Weighted clusters for the spin-1/2 Heisenberg model on the star lattice, J = (−1, 0.5)

Spins 1/2 sit on the infinite star lattice (3.12²). Its 2D cell has six sites (A1 to A6), and A6(0,−1) is A6 shifted by (0,−1) cells. Each cell's nine bonds form two symmetry classes:
class 1, J₁ = −1: A1–A2, A1–A3, A2–A3, A4–A5, A4–A6, A5–A6 (making triangles)
class 2, J₂ = 0.5: A1–A6(0,−1), A2–A4, A3–A5(−1,0) (making dimers)
H = Σ J Sᵢ·Sⱼ counts each bond once, with ħ = 1. Bound the ground-state energy per site, e.

Bounds are rounded outwards (lower ones down, upper ones up), and a tiny safety margin can shift even round values. Gaps and percentages come from the printed numbers.

Let c₁, c₂ be the means of ⟨S·S⟩ over each class. Then e = −c₁ + 0.25 c₂. Adding angular momenta shows −c₁ ≥ −1/4 on a bond and c₂ ≥ −3/4 on a bond. Multiplying by 1 and 0.25 and summing gives e ≥ −0.4375.

Any state bounds e from above. These repeat a unit along the given cell vectors, perhaps with commuting or disjoint gates on top, so that interval arithmetic can evaluate them on the infinite lattice.
optimized unit | repeated by | e ≤
six unentangled spins | (1,0) (0,1) | −0.3125 + 10⁻⁶
six spins with 9 commuting gates exp(−iθSᶻSᶻ), one a bond, in local axes | (1,0) (0,1) | −0.3281
one 12-site cluster | (1,0) (1,−2) | −0.3315
one 12-site cluster joined by two 3-site gates | (1,0) (1,−2) | −0.3317

For Anderson's cluster bound, spread one cell's total couplings, −6 for c₁ and 1.5 for c₂, over the matching terms in a cluster, to make an operator W. Averaged over its symmetry copies, ⟨W⟩ = 6e in the ground state, so e ≥ λ/6 for its lowest eigenvalue λ. The weights can be tuned, and other terms added with weights that cancel over equivalent places, since neither changes that average. These are six of 44 clusters tried with tuned weights, each the best trade-off of bound and simplicity in its size range, except V, picked as a weaker contrast:
I, A1 with its three neighbours: A1, A6(0,−1), A2, A3
II, a class-1 bond with two of its three neighbours and four further sites: A1, A2, A4, A6(0,−1), A5, A5(0,−1), A6, A4(0,−1)
III, A1 with its three neighbours and six further sites: A1, A6(0,−1), A2, A3, A4(0,−1), A5(0,−1), A4, A5(−1,0), A5, A4(−1,0)
IV, a class-1 triangle with its three neighbours and six further sites: A1, A2, A3, A4, A5(−1,0), A6(0,−1), A5, A6, A4(−1,0), A4(0,−1), A5(0,−1), A6(−1,0)
V, a dodecagon: A1, A2, A4, A5, A3(1,0), A1(1,0), A6(1,−1), A4(1,−1), A2(1,−1), A3(1,−1), A5(0,−1), A6(0,−1)
VI, A1 with its three neighbours and ten further sites: A1, A6(0,−1), A2, A3, A4(0,−1), A5(0,−1), A4, A5(−1,0), A5, A4(−1,0), A6, A6(−1,0), A2(0,−1), A3(1,−1)

The table has certified lower bounds on e, with the number of free weights in brackets. The gap is from a row's best bound to the best trial state's energy, relative to that energy's magnitude, 0.3317.
cluster | sites | bonds by class | equal weights | tuned weights | added pair terms | added four-site terms | gap | seconds
I | 4 | 3+1 | −0.3771 | −0.3677 (1) | none free | none free | 11% | <0.1
II | 8 | 7+2 | −0.3634 | −0.3514 (3) | −0.3509 (5) | −0.3509 (6) | 5.8% | 0.1
III | 10 | 8+3 | −0.3538 | −0.3484 (5) | −0.3475 (14) | −0.3471 (116) | 4.6% | 3
IV | 12 | 12+3 | −0.3553 | −0.3449 (2) | −0.3443 (3) | −0.3443 (11) | 3.8% | 0.5
V | 12 | 6+6 | −0.3574 | none free | none free | none free | 7.7% | 0.1
VI | 14 | 12+5 | −0.3575 | −0.3445 (8) | −0.3437 (32) | not run | 3.6% | 9
On VI, tuned weights close 50% of the gap from −0.3575 and added pair terms 3.1%. The 10 sites of III beat the 12 of V by 0.0103.

Number the sites of IV from 1 to 12. Each row's terms share its weight evenly.
for | terms | equal weight | mean in a ground state of that W | tuned weight
c₁ | 1–2, 1–3, 2–3 | −1.5 | 0.197 | −3.2
c₁ | 4–7, 4–8, 5–9, 5–12, 6–10, 6–11 | −3 | 0.225 | −3.4
c₁ | 7–8, 9–12, 10–11 | −1.5 | 0.250 | 0.6
c₂ | 1–6, 2–4, 3–5 | 1.5 | −0.524 | 1.5
Equal weights let c₁ be 0.197 on 1–2 but 0.250 on the equivalent 7–8. Tuning gives these two terms the weights −1.1 and 0.20, and both means become 0.232 in a mixture of the tuned W's lowest states. For total Sᶻ = 1, 2, 3, 4, 5, W's lowest levels are −2.0703, −2.0703, −2.0703, −1.8264, −1.5103, and no other sector goes below the least of them. With these rounded weights, interval Cholesky factorization proves W ≥ −2.0703, so e ≥ −0.3451. The table's −0.3449 comes from a separate certificate, with the weights tuned to seven decimals.

That optimum still tells apart operators that the lattice makes equivalent. Added terms equalize the set below.
added terms | mean beforehand | weight
S·S on 1–4, 1–5, 2–5, 2–6, 3–4, 3–6 | −0.281 | −1.07
S·S on 1–10, 1–11, 2–7, 2–8, 3–9, 3–12 | −0.276 | 1.07
The four earlier weights are now −6.55, 0.43, 0.12, 1.5. With this rounding, W ≥ −2.0658, so e ≥ −0.3443, a gain of 0.0008.

The best lower bound is the table's entry for VI with added pair terms, whose certificate isn't printed. So −0.3437 ≤ e ≤ −0.3317, which is 0.0192 to 0.0312 below the unentangled state's −0.3125. Quantum Monte Carlo on 864 sites at temperature 1/40 gives an uncertified −0.3387 ± 0.0001, 42% of the way from the lower bound to the upper.
uncertified mean | optimum of cluster VI | best trial state | difference × coefficient in e
c₁ | 0.2326 | 0.2330 | −0.0004
c₂ | −0.4442 | −0.3950 | 0.0123
The last column adds up to 0.0119, which differs from cluster VI's gap of 0.0120 owing to rounding.

Retuning cluster IV, without added terms, at other values of J₂ gives these bounds, beside its uncertified means:
J₂ | e ≥ | c₁ | c₂
−0.1 | −0.2626 | 0.25 | 0.25
0.1 | −0.2661 | 0.25 | −0.34
0.3 | −0.3025 | 0.24 | −0.39
0.7 | −0.3931 | 0.21 | −0.51
0.9 | −0.4467 | 0.19 | −0.56
1.3 | −0.5667 | 0.15 | −0.63
Used as a trial state at another J₂, the original ground state has energy e + (0.5 c₂)(J₂ − 0.5), which can't be below that row's bound. Since e ≤ −0.3317, J₂ = 0.9 gives c₂ ≥ (−0.4467 + 0.3317)/0.2 ≥ −0.575 and J₂ = 0.1 gives c₂ ≤ (−0.2661 + 0.3317)/(−0.2) ≤ −0.328.